Slicing a valley into transverse oscillators

(a) A particle in two dimensions has H = −∇² + V with V = x⁴/2 − 2x² + (3x² + 3)²y² (ħ²/2m = 1). E₀ is its lowest energy. Bound E₀ from below by solving for y at fixed x, and from above by a trial state.
(b) As in (a), with V = x⁴ − 2x² + (3x² + 3)²y².
(c) As in (a), with V = 3x⁴ − 2x² + (3x² + 3)²y².

Bounds are rounded outwards (lower ones down, upper ones up). Gaps and percentages come from the rounded numbers as printed.

(a) At fixed x the y oscillator has energy at least 3x² + 3. So E₀ is at least the lowest level of a particle on the line, for which now V = x⁴/2 + x² + 3. Its ground state is even, so work on x > 0. For real W(x), integrating ‖ψ′ + Wψ‖² by parts gives H = A†A + U, with A = d/dx + W and U = V + W′ − W² (W(0) = 0 leaves no boundary term). As A†A ≥ 0, E₀ ≥ inf U, and a number lies under U if the difference can be written with no negative term.

With W = ax, U = x⁴/2 + (1 − a²)x² + a + 3, and inf U is largest near a = 1.19. For W = 5x/4,
  W′ = 5/4 and W² = 25x²/16
  U = x⁴/2 − 9x²/16 + 17/4
  U − 2095/512 = x⁴/2 − 9x²/16 + 81/512 = (1/2)(x² − 9/16)² ≥ 0
so E₀ ≥ 2095/512 > 4.09.

With W = bx² + ax, U = (1/2 − b²)x⁴ − 2abx³ + (1 − a²)x² + 2bx + a + 3, and inf U is largest near a = 1.18 and b = 0.164. For W = x²/6 + 7x/6,
  W′ = x/3 + 7/6 and W² = x⁴/36 + 7x³/18 + 49x²/36
  U = 17x⁴/36 − 7x³/18 − 13x²/36 + x/3 + 25/6
  U − 25/6 = 17x⁴/36 − 7x³/18 − 13x²/36 + x/3 = (17/36)x²(x − 1)² + (5/9)x(x − 3/4)² + x/48 ≥ 0
so E₀ ≥ 25/6 > 4.16.

Upper bound, in the plane. Under ψ², let x and y be independent Gaussians with variances α and β, and means 0. The Gaussian has ⟨H⟩ = 1/(4α) + 1/(4β) + 3α²/2 − 2α + β(27α² + 18α + 9), and α = 1/4 and β = 1/8 give E₀ ≤ 1 + 2 − 13/32 + 243/128 = 575/128 < 4.50.

So 4.16 ≤ E₀ ≤ 4.50, a gap of 5.4% of the zero-point energy (6.29). Numerically (uncertified) E₀ ≈ 4.289. On the same scale the lower bounds 4.09 and 4.16 miss it by 3.2% and 2.1%, and the upper by 3.4%. The problem on the line has its level near 4.242, so slicing causes 36% of the best lower bound's miss.

(b) At fixed x the y oscillator has energy at least 3x² + 3. So E₀ is at least the lowest level of a particle on the line, for which now V = x⁴ + x² + 3.

With W = ax, U = x⁴ + (1 − a²)x² + a + 3, and inf U is largest near a = 1.33. For W = 4x/3,
  W′ = 4/3 and W² = 16x²/9
  U = x⁴ − 7x²/9 + 13/3
  U − 25/6 = x⁴ − 7x²/9 + 1/6 = (x² − 7/18)² + 5/324 ≥ 0
so E₀ ≥ 25/6 > 4.166.

With W = bx² + ax, U = (1 − b²)x⁴ − 2abx³ + (1 − a²)x² + 2bx + a + 3, and inf U is largest near a = 1.31 and b = 0.267. For W = x²/4 + 13x/10,
  W′ = x/2 + 13/10 and W² = x⁴/16 + 13x³/20 + 169x²/100
  U = 15x⁴/16 − 13x³/20 − 69x²/100 + x/2 + 43/10
  U − 43/10 = 15x⁴/16 − 13x³/20 − 69x²/100 + x/2 = x(x − 4/5)²(15x/16 + 29/40) + (1/8)x(x − 13/25)² + 11x/5000 ≥ 0
so E₀ ≥ 43/10 = 4.3.

Upper bound, in the plane. The Gaussian has ⟨H⟩ = 1/(4α) + 1/(4β) + 3α² − 2α + β(27α² + 18α + 9), and α = 1/4 and β = 1/8 give E₀ ≤ 1 + 2 − 5/16 + 243/128 = 587/128 < 4.586.

So 4.300 ≤ E₀ ≤ 4.586, a gap of 5.3% of the zero-point energy (5.44). Numerically (uncertified) E₀ ≈ 4.4352. On the same scale the lower bounds 4.166 and 4.300 miss it by 4.9% and 2.5%, and the upper by 2.8%. The problem on the line has its level near 4.3924, so slicing causes 32% of the best lower bound's miss.

(c) At fixed x the y oscillator has energy at least 3x² + 3. So E₀ is at least the lowest level of a particle on the line, for which now V = 3x⁴ + x² + 3.

With W = ax, U = 3x⁴ + (1 − a²)x² + a + 3, and inf U is largest near a = 1.67. For W = 3x/2,
  W′ = 3/2 and W² = 9x²/4
  U = 3x⁴ − 5x²/4 + 9/2
  U − 131/30 = 3x⁴ − 5x²/4 + 2/15 = 3(x² − 5/24)² + 1/320 ≥ 0
so E₀ ≥ 131/30 > 4.36.

With W = bx² + ax, U = (3 − b²)x⁴ − 2abx³ + (1 − a²)x² + 2bx + a + 3, and inf U is largest near a = 1.62 and b = 0.530. For W = 3x²/5 + 8x/5,
  W′ = 6x/5 + 8/5 and W² = 9x⁴/25 + 48x³/25 + 64x²/25
  U = 66x⁴/25 − 48x³/25 − 39x²/25 + 6x/5 + 23/5
  U − 23/5 = 66x⁴/25 − 48x³/25 − 39x²/25 + 6x/5 = x(x − 3/4)²(66x/25 + 51/25) + 3x²/200 + 21x/400 ≥ 0
so E₀ ≥ 23/5 = 4.6.

Upper bound, in the plane. The Gaussian has ⟨H⟩ = 1/(4α) + 1/(4β) + 9α² − 2α + β(27α² + 18α + 9), and α = 1/5 and β = 3/20 give E₀ ≤ 5/4 + 5/3 − 1/25 + 513/250 = 7393/1500 < 4.93.

So 4.60 ≤ E₀ ≤ 4.93, a gap of 6.4% of the zero-point energy (5.14). Numerically (uncertified) E₀ ≈ 4.804. On the same scale the lower bounds 4.36 and 4.60 miss it by 8.6% and 4.0%, and the upper by 2.5%. The problem on the line has its level near 4.770, so slicing causes 17% of the best lower bound's miss.